Ground state of 28 particles with the inverse-cube repulsion 1/r³ on an open cylinder

28 identical classical particles lie on the cylinder ρ = 1, 0 ≤ z ≤ 8 (ρ is the distance from the z axis). Each of the 378 pairs adds v = 1/r³, with r the straight-line distance. Enclose the lowest energy E₀ over all configurations.

Bounds are rounded outwards (lower ones down, upper ones up). Gaps come from the printed bounds, and shares of the gap are rounded so that they add up.

The tangent in r² at r = 5.94 gives v ≥ 0.011928 − 0.00020285r² (rounded outwards). All points lie in a ball of squared radius 17, so Σ_pairs r² ≤ 13328, and E₀ ≥ 1.8. A regular 28-gon at ρ = 1 has the distances 0.224, 0.445, 0.661, 0.868, 1.064, 1.247, 1.414, 1.564, 1.693, 1.802, 1.888, 1.95, 1.987, 2. Unrounded, they give v = 89.1, 11.3, 3.47, 1.53, 0.830, 0.516, 0.354, 0.262, 0.206, 0.171, 0.149, 0.135, 0.127, 0.125, so E₀ ≤ 3030.

The best of 600 numerical descents (point group D4h), with its particles grouped by place on the meridian, and with distances and energies from the unrounded positions:
particles | ρ | z | azimuths φ (°) | nearest r | Σv within
4 | 1 | 0 | 0 90 180 270 | 1.414 | 1.664
4 | 1 | 1.271 | 45 135 225 315 | 1.414 | 1.664
4 | 1 | 2.628 | 0 90 180 270 | 1.414 | 1.664
4 | 1 | 4 | 45 135 225 315 | 1.414 | 1.664
4 | 1 | 5.372 | 0 90 180 270 | 1.414 | 1.664
4 | 1 | 6.729 | 45 135 225 315 | 1.414 | 1.664
4 | 1 | 8 | 0 90 180 270 | 1.414 | 1.664
Pairs between rows add 21.525. The total, verified and rounded up, gives E₀ ≤ 33.18.

Let K(x, x′) = Σ_m K_m(s, s′) cos m(φ − φ′), s being the place on the meridian. If each K_m is a positive semidefinite form in a few functions of s, then Σ_ij K, with i = j included, is a sum of squares. Subtracting it and sharing the one-body terms among the pairs gives E₀ ≥ 378 min [v − 2K(x, x′) + W(x) + W(x′)] with W = −K(x, x)/27. With functions adapted to the trial configuration above, a semidefinite program picks K at sampled positions, and the minimum is then bounded rigorously on small cells that cover all positions. Its dual, the relaxed optimum, is a pair distribution that no configuration need have. The table gives its (uncertified) particle count and mean z in zones cut midway between the rows above. Gaps are relative to 28a|v′(a)| = 30.0, with a = 1.41 the median nearest distance.
functions for m = 0, 1, … | relaxed optimum | lower bound | gap | seconds
7 4 1 | 7.09 at 0.01, 0.22 at 1.58, 4.73 at 2.2, 3.95 at 4.01, 4.74 at 5.82, 0.17 at 6.65, 7.1 at 7.99 | 20.4 | 43% | 6.5
9 7 4 | 6.11 at 0.01, 1.91 at 1.58, 3.91 at 2.37, 4.15 at 4, 3.92 at 5.64, 1.89 at 6.42, 6.11 at 7.99 | 27.14 | 20% | 7.1
12 10 9 6 1 | 5.04 at ≈0, 3.68 at 1.45, 3.41 at 2.72, 3.87 at 4.02, 3.34 at 5.32, 3.62 at 6.56, 5.04 at 8 | 31.93 | 4.2% | 11
13 12 12 12 11 8 1 | 4.53 at ≈0, 3.76 at 1.35, 3.8 at 2.67, 3.85 at 4.01, 3.77 at 5.34, 3.76 at 6.65, 4.53 at 8 | 32.73 | 1.5% | 25
13 12 12 12 12 9 4 | 4.52 at ≈0, 3.82 at 1.36, 3.8 at 2.68, 3.74 at 4, 3.82 at 5.33, 3.78 at 6.65, 4.52 at 8 | 32.73 | 1.5% | 16

A harmonic costs nothing on a thin ring where its own sum vanishes. On the trial's first row of 4, the unrounded angles give Σ_ij cos m(φ − φ′) = 0, 0, 0, 16, 0, 0 for m = 1 to 6. Of the best kernel's gap of 0.45 (with shares from unrounded values), 36% is the trial's Σ_ij K, led by m = 0 (35%). Passing from sampled positions to whole cells loses 23%, and the rest is pairs above the minimum.

The number n of particles with 0.75 < z < 7.25 is 20 in the trial and 18.94 in the best kernel's relaxed optimum. Once n is fixed, pairs with two, one or no particles there can have separate minima. For n = 20 a new kernel gives 190 × 0.09471 + 160 × 0.08151 + 28 × 0.06836 ≥ 32.95. One more kernel is made for n = 0 to 19 together and one for n = 21 to 28 together (56 s in all), and each n takes the best bound from any kernel, the earlier ones included:
n | E, at least
0 to 1 | 32.83
2 to 3 | 32.82
4 to 5 | 32.81
6 to 7 | 32.80
8 to 9 | 32.79
10 to 11 | 32.78
12 to 14 | 32.77
15 to 17 | 32.76
18 to 19 | 32.75
20 | 32.95
21 | 33.36
22 | 33.89
23 to 28 | 34.35
Bounds above 33.18 rule out all but n = 0 to 20 for a ground state. In all, 32.75 ≤ E₀ ≤ 33.18, a gap of 1.4% against the tangent's 105%.